Two-sided bounds on the three lowest D levels of charges −3, −1, +4 with masses 1, 2, ∞

Particles 1, 2 and 3 have charges −3, −1, +4 and masses 1, 2, ∞, and move in continuous space. With ħ = 1,
H = p₁²/2 + p₂²/4 − 12/r₁ − 4/r₂ + 3/r₁₂,
where r₁ and r₂ are measured from particle 3.
The D sector has L = 2 and even parity. Its continuum starts at E∞ = −72, the 1s energy of the pair (1, 3). Enclose its lowest levels E₁ ≤ E₂ ≤ E₃, relative to the binding energies Bₖ = E∞ − Eₖ.

Bounds and the final ranges are rounded outwards (lower ends down, upper ends up). Gaps, shortfalls and percentages come from the printed numbers, unless stated otherwise.

Dropping the repulsion. Removing the positive term 3/r₁₂ lowers every level and leaves the hydrogenic energies −72/n₁² − 16/n₂², of which those with both particles above 1s lie in the continuum. So E₁ ≥ −73.77778 (1s3d), E₂ ≥ −73.00000 (1s4d), E₃ ≥ −72.64000 (1s5d) and E₄ ≥ −72.44445 (1s6d). Particle 1's orbital is named first. The radial functions begin 1s ∝ exp(−12r₁), 3d ∝ r₂² exp(−(8/3)r₂), 4d ∝ r₂²(1 − (2/3)r₂) exp(−2r₂), 5d ∝ r₂²(1 − 1.07r₂ + 0.244r₂²) exp(−1.6r₂) and 6d ∝ r₂²(1 − (4/3)r₂ + 0.508r₂² − 0.0564r₂³) exp(−(4/3)r₂).

Bazley's projection. Part of the repulsion can be put back: summed over the lowest j of these states, Cauchy–Schwarz gives 1/r₁₂ ≥ Σ |m⟩(D⁻¹)ₘₙ⟨n| with Dₘₙ = ⟨m|r₁₂|n⟩. For 1s3d, 1s4d, 1s5d and 1s6d,
D ≈ [1.32, −0.421, −0.165, −0.0967; −0.421, 2.63, −0.771, −0.303; −0.165, −0.771, 4.31, −1.19; −0.0967, −0.303, −1.19, 6.38],
3D⁻¹ ≈ [2.45, 0.464, 0.204, 0.0972; 0.464, 1.31, 0.287, 0.123; 0.204, 0.287, 0.801, 0.166; 0.0972, 0.123, 0.166, 0.509],
whose diagonal keeps 92%, 87%, 83% and 76% of their mean repulsions 2.67, 1.50, 0.960 and 0.667. Adding such a matrix, unrounded, to the j energies and diagonalizing gives the bounds below, for some of the j tried. States left out keep their energies, and are named in brackets where they set a bound.
j | up to | E₁ ≥ | E₂ ≥ | E₃ ≥ | E₄ ≥
1 | 1s3d | −73.00000 (1s4d) | −72.64000 (1s5d) | −72.44445 (1s6d) | −72.32654 (1s7d)
2 | 1s4d | −72.64000 (1s5d) | −72.44445 (1s6d) | −72.32654 (1s7d) | −72.25000 (1s8d)
3 | 1s5d | −72.44445 (1s6d) | −72.32654 (1s7d) | −72.25000 (1s8d) | −72.19754 (1s9d)
4 | 1s6d | −72.32654 (1s7d) | −72.25000 (1s8d) | −72.19754 (1s9d) | −72.16000 (1s10d)
5 | 1s7d | −72.25000 (1s8d) | −72.19754 (1s9d) | −72.16000 (1s10d) | −72.13224 (1s11d)
13 | 1s15d | −72.11153 | −72.06268 | −72.06250 (1s16d) | −72.05537 (1s17d)
17 | 1s19d | −72.11153 | −72.06268 | −72.04010 | −72.04000 (1s20d)
18 | 1s20d | −72.11153 | −72.06268 | −72.04010 | −72.03629 (1s21d)
19 | 1s21d | −72.11153 | −72.06268 | −72.04010 | −72.03306 (1s22d)
20 | 1s22d | −72.11153 | −72.06268 | −72.04010 | −72.03025 (1s23d)
21 | 1s23d | −72.11153 | −72.06268 | −72.04010 | −72.02784
22 | 1s24d | −72.11153 | −72.06268 | −72.04010 | −72.02784

Temple and Lehmann. Take the bound on E₄, rounded down, as ρ = −72.0279. No level lies between E₃ and ρ, so (H − E₃)(H + 72.0279) ≥ 0. Any ψ with ⟨H⟩ < −72.0279 and variance σ² then gives E₃ ≥ ⟨H⟩ − σ²/(−72.0279 − ⟨H⟩). Temple's bound uses the third Rayleigh–Ritz function, and Lehmann's the function that maximizes the right-hand side, among
ψ = [w₂²P(Ω) + w₁w₂P(Ω − 2) + w₁²P(Ω − 4)] exp(−12r₁ − 0.28r₂) + [w₂²P(Ω − 1) + w₁w₂P(Ω − 2)] exp(−9.2r₁ − 9.2r₂),
where wⱼ = xⱼ + iyⱼ, and each P(n) is any polynomial of degree n in r₁, r₂, r₁₂ (absent for n < 0). For φ = w₂² exp(−12r₁ − 0.28r₂), with θᵢ the angle at particle i,
Hφ/φ ≈ −72.0196 − 3.58/r₂ + 3/r₁₂,
[H, r₁₂]φ/φ ≈ −2.5/r₁₂ + 12 cos θ₁ + 0.14 cos θ₂ + w₁/(w₂r₁₂),
so a factor 1 + 2r₁₂ cancels φ's pole at r₁₂ = 0. The table gives the Ritz upper bound, that function's variance, the two lower bounds, and the gap from Lehmann to Ritz.
Ω | terms | Ritz | σ² | Temple | Lehmann | gap/B₃ | seconds
1 | 5 | −50.346 | 952 | – | – | – | 0.01
2 | 16 | −72.0340 | 8.14e-5 | −72.048 | −72.0410 | 0.18 | 0.03
3 | 38 | −72.0376 | 1.05e-4 | −72.049 | −72.0408 | 0.080 | 0.07
4 | 76 | −72.0393 | 1.19e-4 | −72.050 | −72.0404 | 0.028 | 0.2
5 | 135 | −72.03985 | 9.93e-5 | −72.0482 | −72.04031 | 0.012 | 0.6
6 | 220 | −72.03998 | 5.83e-5 | −72.0449 | −72.04023 | 0.0063 | 2
Up to Ω = 1 the Ritz value exceeds −72.0279, so no lower bound is given. Interval arithmetic certifies −72.04023 ≤ E₃ ≤ −72.03998, and the upper bound gives the scale B₃ ≈ 0.03998.

A certificate of 10 terms:
ψ = (1 − 0.206r₂ + 0.00521r₂² − 0.000014r₂r₁₂ + 0.000319r₂³ + 0.00000051r₂r₁₂²) w₂² exp(−12r₁ − 0.28r₂) + (−0.000973 + 0.0000883r₁₂) w₁w₂ exp(−12r₁ − 0.28r₂) + (−16.8r₂² + 16.1r₂r₁₂) w₂² exp(−9.2r₁ − 9.2r₂)
has ⟨H⟩ ≈ −72.033682 and σ² ≈ 4.107e-5. Subtracting 4.107e-5/0.005782 gives E₃ ≥ −72.04079, which is 0.020 B₃ short of the upper bound. Refitting without each term in turn, with unrounded coefficients, multiplies the shortfall by 1.9, 1.4, 1.0, 1.0, 1.2, 1.0, 1.0, 1.0, 1.0, 1.0. With so few terms the bound is still weaker than Bazley's −72.04010.

What mattered for E₃. With the space at Ω = 4 restricted in one way at a time, the unrounded bounds lie this far from the unrounded Ritz value at Ω = 6, in units of B₃:
restriction | terms | Ritz above | Lehmann below
full space | 76 | 0.017 | 0.0082
without exp(−9.2r₁ − 9.2r₂) | 46 | 0.017 | 0.0083
no r₁₂ in P | 38 | 0.017 | 0.0093
even powers of r₁₂ in P | 50 | 0.017 | 0.0087
P linear in r₁₂ | 60 | 0.017 | 0.0082
P quadratic in r₁₂ | 71 | 0.017 | 0.0082
only the factor w₂² | 55 | 0.017 | 0.0083
exact cusps for each factor and exponential | 52 | 0.18 | 0.087

Level 2. The lower bound on E₃, rounded down, now serves as ρ = −72.0403, with
ψ = [w₂²P(Ω) + w₁w₂P(Ω − 2) + w₁²P(Ω − 4)] exp(−12r₁ − 0.46r₂) + [w₂²P(Ω − 1) + w₁w₂P(Ω − 2)] exp(−9.2r₁ − 9.2r₂). Its first term has Hφ/φ ≈ −72.0529 − 3.31/r₂ + 3/r₁₂.
Ω | terms | Ritz | σ² | Temple | Lehmann | gap/B₂ | seconds
1 | 5 | −72.0618 | 1.85e-4 | −72.0705 | −72.0693 | 0.12 | 0.01
2 | 16 | −72.0624 | 2.00e-4 | −72.0715 | −72.0662 | 0.061 | 0.04
3 | 38 | −72.06250 | 1.39e-4 | −72.0688 | −72.06333 | 0.013 | 0.1
4 | 76 | −72.06250 | 7.87e-5 | −72.0661 | −72.06297 | 0.0075 | 0.3
5 | 135 | −72.06250 | 3.90e-5 | −72.0643 | −72.06289 | 0.0062 | 0.8
6 | 220 | −72.06250 | 1.67e-5 | −72.06326 | −72.06279 | 0.0046 | 2
So −72.06279 ≤ E₂ ≤ −72.06250, and the upper bound gives the scale B₂ ≈ 0.06250.

A certificate of 9 terms:
ψ = (1 − 0.385r₂ + 0.127r₂² − 0.0175r₁r₂ + 0.0175r₁r₁₂ − 0.00000963r₁₂² − 0.012r₂³ + 0.00212r₁r₂² − 0.00212r₁r₂r₁₂) w₂² exp(−12r₁ − 0.46r₂)
has ⟨H⟩ ≈ −72.050572 and σ² ≈ 1.322e-4. Subtracting 1.322e-4/0.010272 gives E₂ ≥ −72.06345, which is 0.015 B₂ short of the upper bound. Refitted without each term in turn, the shortfall grows by factors of 1.1, 1.2, 2.1, 1.2, 1.2, 1.0, 4.0, 1.2, 1.2. With so few terms the bound is still weaker than Bazley's −72.06268.

Lehmann's bound on E₂ at Ω = 4, with other proved values of ρ, each rounded down, and its shortfall from the upper bound −72.06250:
level that ρ bounds, and how | ρ | E₂ ≥ | shortfall/B₂
E₃, Bazley, j = 13 | −72.0625 | −72.112 | 0.79
E₃, as above | −72.0403 | −72.06297 | 0.0075

Level 1. The lower bound on E₂, rounded down, now serves as ρ = −72.0628, with
ψ = [w₂²P(Ω) + w₁w₂P(Ω − 2) + w₁²P(Ω − 4)] exp(−12r₁ − r₂) + [w₂²P(Ω − 1) + w₁w₂P(Ω − 2)] exp(−9.2r₁ − 9.2r₂). Its first term has Hφ/φ ≈ −72.25 − 2.5/r₂ + 3/r₁₂.
Ω | terms | Ritz | σ² | Temple | Lehmann | gap/B₁ | seconds
0 | 1 | −72.0833 | 0.00848 | −72.50 | −72.50 | 3.8 | 0.01
1 | 5 | −72.1071 | 0.00160 | −72.144 | −72.128 | 0.19 | 0.01
2 | 16 | −72.1105 | 7.50e-4 | −72.127 | −72.1137 | 0.029 | 0.05
3 | 38 | −72.11105 | 2.18e-4 | −72.1156 | −72.11177 | 0.0065 | 0.1
4 | 76 | −72.111113 | 4.39e-5 | −72.11203 | −72.11127 | 0.0014 | 0.3
5 | 135 | −72.111119 | 5.41e-6 | −72.11124 | −72.111149 | 2.7e-4 | 0.7
6 | 220 | −72.1111196 | 6.82e-7 | −72.111134 | −72.1111245 | 4.4e-5 | 2
At Ω = 2, by the unrounded values, Lehmann gives up about 4.3e-4 in ⟨H⟩ to cut σ² from 7.50e-4 to 1.67e-4. So −72.1111245 ≤ E₁ ≤ −72.1111196, and the upper bound gives the scale B₁ ≈ 0.1111.

A certificate of 8 terms:
ψ = (1 + 0.52r₂ + 0.019r₁₂ − 0.049r₁r₂ + 0.049r₁r₁₂ − 0.0016r₁₂² + 0.023r₂³) w₂² exp(−12r₁ − r₂) + (3r₂r₁₂) w₂² exp(−9.2r₁ − 9.2r₂)
has ⟨H⟩ ≈ −72.11095 and σ² ≈ 1.10e-4. Subtracting 1.10e-4/0.04815 gives E₁ ≥ −72.1133, which is 0.020 B₁ short of the upper bound. Refitted without each term in turn, the shortfall grows by factors of 4.7, 3.8, 1.8, 1.9, 1.9, 1.3, 4.8, 1.1. With so few terms the bound is still weaker than Bazley's −72.11153.

Uncertified moments of three trial functions for E₁, where a cusp is the mean logarithmic slope of ψ at contact:
function | Ritz, Ω = 2 | Lehmann, Ω = 2 | Ritz, Ω = 6
⟨r₁⟩ | 0.1250 | 0.1250 | 0.1250
⟨r₂⟩ | 5.024 | 4.813 | 5.249
⟨r₁₂⟩ | 5.026 | 4.815 | 5.251
⟨1/r₁₂⟩ | 0.2284 | 0.2374 | 0.2223
cusp in r₁ (Kato's value: −12) | −12.00 | −12.00 | −12.00

What follows. Far out, particle 2 feels −1/r and has reduced mass 2, so B = 1/ν² defines an effective quantum number ν. For E₂ and E₃ Lehmann's bound is not the best one, and the better one is used for Bₖ. The last 3 columns show how far each lower bound falls short of the best upper one, divided by that level's scale.
k | Bₖ | ν | no repulsion | Bazley | Lehmann
1 | 0.1111196 to 0.1111245 | 2.99981 to 2.99989 | 15 | 0.0037 | 4.4e-5
2 | 0.06250 to 0.06268 | 3.994 to 4.000 | 15 | 0.0029 | 0.0046
3 | 0.03998 to 0.04010 | 4.993 to 5.002 | 15 | 0.0030 | 0.0063